Thermal correlation of the spin-½ XXZ model on the hyperhoneycomb lattice at T = 12

The infinite hyperhoneycomb lattice has sites A, B, C and D in each cell (x,y,z). The bonds are A–B, A–B(0,−1,0), A–D(0,0,−1), B–C, C–D, C–D(−1,0,0) and their translates, where a bare letter means cell 0. Each site has Pauli matrices X, Y, Z, and H is the sum of XᵢXⱼ + YᵢYⱼ − 2 ZᵢZⱼ over bonds. Bound ⟨Z₁Z₂⟩, where spin 1 is on A and spin 2 is on B, in any equilibrium state at temperature T = 12 that has all of H's symmetries.

Bounds are rounded outwards (lower ones down, upper ones up), unless marked "about". Gaps come from the printed numbers.

In equilibrium no local operator a can lower the free energy, which gives the energy–entropy balance ⟨a†[H,a]⟩/T ≥ ⟨a†a⟩ ln(⟨a†a⟩/⟨aa†⟩). The right side is convex, and so at least its tangent (1 + t)⟨a†a⟩ − c⟨aa†⟩ whenever c ≥ eᵗ.

Number the nearby sites 3 = B(0,−1,0), 4 = D(0,0,−1), 5 = A(0,1,0), 6 = C. Then [H, X₁] = −2iZ₁Y₂ − 4iY₁Z₂ − 2iZ₁Y₃ − 4iY₁Z₃ − 2iZ₁Y₄ − 4iY₁Z₄ and [H, Z₁] = −2iY₁X₂ + 2iX₁Y₂ − 2iY₁X₃ + 2iX₁Y₃ − 2iY₁X₄ + 2iX₁Y₄, and so on. Symmetry, with complex conjugation, reduces the averages needed below to m₁ = ⟨Z₁Z₂⟩, m₂ = ⟨X₁X₂⟩, m₃ = ⟨X₁X₄⟩, m₄ = ⟨Z₁Z₄⟩, m₅ = ⟨Z₂Z₃⟩, m₆ = ⟨Z₂Z₄⟩, m₇ = ⟨X₂X₃⟩ and m₈ = ⟨X₂X₄⟩. Each inequality is scaled to whole numbers.

For a lower bound:
a = X₁X₂ − Y₁Y₂ has ⟨a†a⟩ = 2 + 2m₁, ⟨aa†⟩ = 2 + 2m₁ and ⟨a†[H,a]⟩ = 16m₁ − 8m₂ − 8m₃ + 16m₄ + 16m₅ + 16m₆, and with t = 0, c = 1 gives 2m₁ − m₂ − m₃ + 2m₄ + 2m₅ + 2m₆ ≥ 0.
a = X₂ + X₁ + iY₁Z₂ + iZ₁Y₂ has ⟨a†a⟩ = 4 − 4m₁ + 8m₂, ⟨aa†⟩ = 4 + 4m₁ and ⟨a†[H,a]⟩ = −24 + 40m₁ − 64m₂ − 16m₃ + 16m₄ − 16m₅ − 16m₆ − 16m₇ − 16m₈, and with t = −1/8, c = 23/26 gives −153 + 809m₁ − 962m₂ − 104m₃ + 104m₄ − 104m₅ − 104m₆ − 104m₇ − 104m₈ ≥ 0.
a = X₂ − X₁ − iY₁Z₂ + iZ₁Y₂ has ⟨a†a⟩ = 4 − 4m₁ − 8m₂, ⟨aa†⟩ = 4 + 4m₁ and ⟨a†[H,a]⟩ = −8 + 24m₁ − 16m₃ + 16m₄ − 16m₅ − 16m₆ + 16m₇ + 16m₈, and with t = 1/2, c = 5/3 gives 11m₁ + 9m₂ − m₃ + m₄ − m₅ − m₆ + m₇ + m₈ ≥ 0.
The positive operator (1 + X₁X₄)(1 + Y₁Y₄) gives 1 + 2m₃ − m₄ ≥ 0.
Added with weights 109, 1, 116, 163, these make 10 + 2303m₁ − 27m₂ − 3m₃ + 275m₄ − 2m₅ − 2m₆ + 12m₇ + 12m₈ ≥ 0. As no m exceeds 1 in size, m₁ ≥ −7/47, about −0.149.

For an upper bound:
a = X₁X₂ + Y₁Y₂ has ⟨a†a⟩ = 2 − 2m₁, ⟨aa†⟩ = 2 − 2m₁ and ⟨a†[H,a]⟩ = 16m₁ − 8m₂ − 8m₃ + 16m₄ − 16m₅ − 16m₆, and with t = 0, c = 1 gives 2m₁ − m₂ − m₃ + 2m₄ − 2m₅ − 2m₆ ≥ 0.
a = X₂ + X₁ − iY₁Z₂ − iZ₁Y₂ has ⟨a†a⟩ = 4 + 4m₁, ⟨aa†⟩ = 4 − 4m₁ + 8m₂ and ⟨a†[H,a]⟩ = 24 + 40m₁ − 16m₂ − 16m₃ + 16m₄ + 16m₅ + 16m₆, and with t = 1, c = 11/4 gives 15 − 47m₁ + 62m₂ − 4m₃ + 4m₄ + 4m₅ + 4m₆ ≥ 0.
a = X₂ − X₁ + iY₁Z₂ − iZ₁Y₂ has ⟨a†a⟩ = 4 + 4m₁, ⟨aa†⟩ = 4 − 4m₁ − 8m₂ and ⟨a†[H,a]⟩ = 8 + 24m₁ − 16m₂ − 16m₃ + 16m₄ + 16m₅ + 16m₆, and with t = 1, c = 11/4 gives 11 − 51m₁ − 70m₂ − 4m₃ + 4m₄ + 4m₅ + 4m₆ ≥ 0.
The positive operator (1 + X₁X₄)(1 + Y₁Y₄) gives 1 + 2m₃ − m₄ ≥ 0.
Added with weights 21, 6, 5, 31, these make 176 − 495m₁ + m₂ − 3m₃ + 55m₄ + 2m₅ + 2m₆ ≥ 0. As no m exceeds 1 in size, m₁ ≤ 239/495, about 0.483.

Imposing this for every a on k connected sites, at 12 equally spaced t up to ±0.6875, with stationarity and positive density matrices on k + 1 sites, is a semidefinite program. Gaps are relative to a 14-site cluster's uncertified 0.16.
k | shapes of k sites | unknown averages | m₁ ≥ | m₁ ≤ | gap | time
1 | 1 | 4 | −1.000 | 1.000 | 1250% | 0.1 s
2 | 2 | 8 | 0.032 | 0.342 | 194% | 0.2 s
3 | 2 | 62 | 0.091 | 0.266 | 109% | 2 s

At k = 3, the range is [−1.000, 1.000] without the balance inequalities, [0.087, 0.581] with only the negative t, [0.081, 0.267] with only the positive t, and [0.088, 0.272] with four t up to ±0.5625. Leaving out stationarity changes neither end by as much as 0.001. At other temperatures, with the t spaced to suit, it is [0.036, 0.047] at T = 48, [0.063, 0.104] at T = 24, [0.080, 0.622] at T = 6 and [0.0003, 0.934] at T = 3.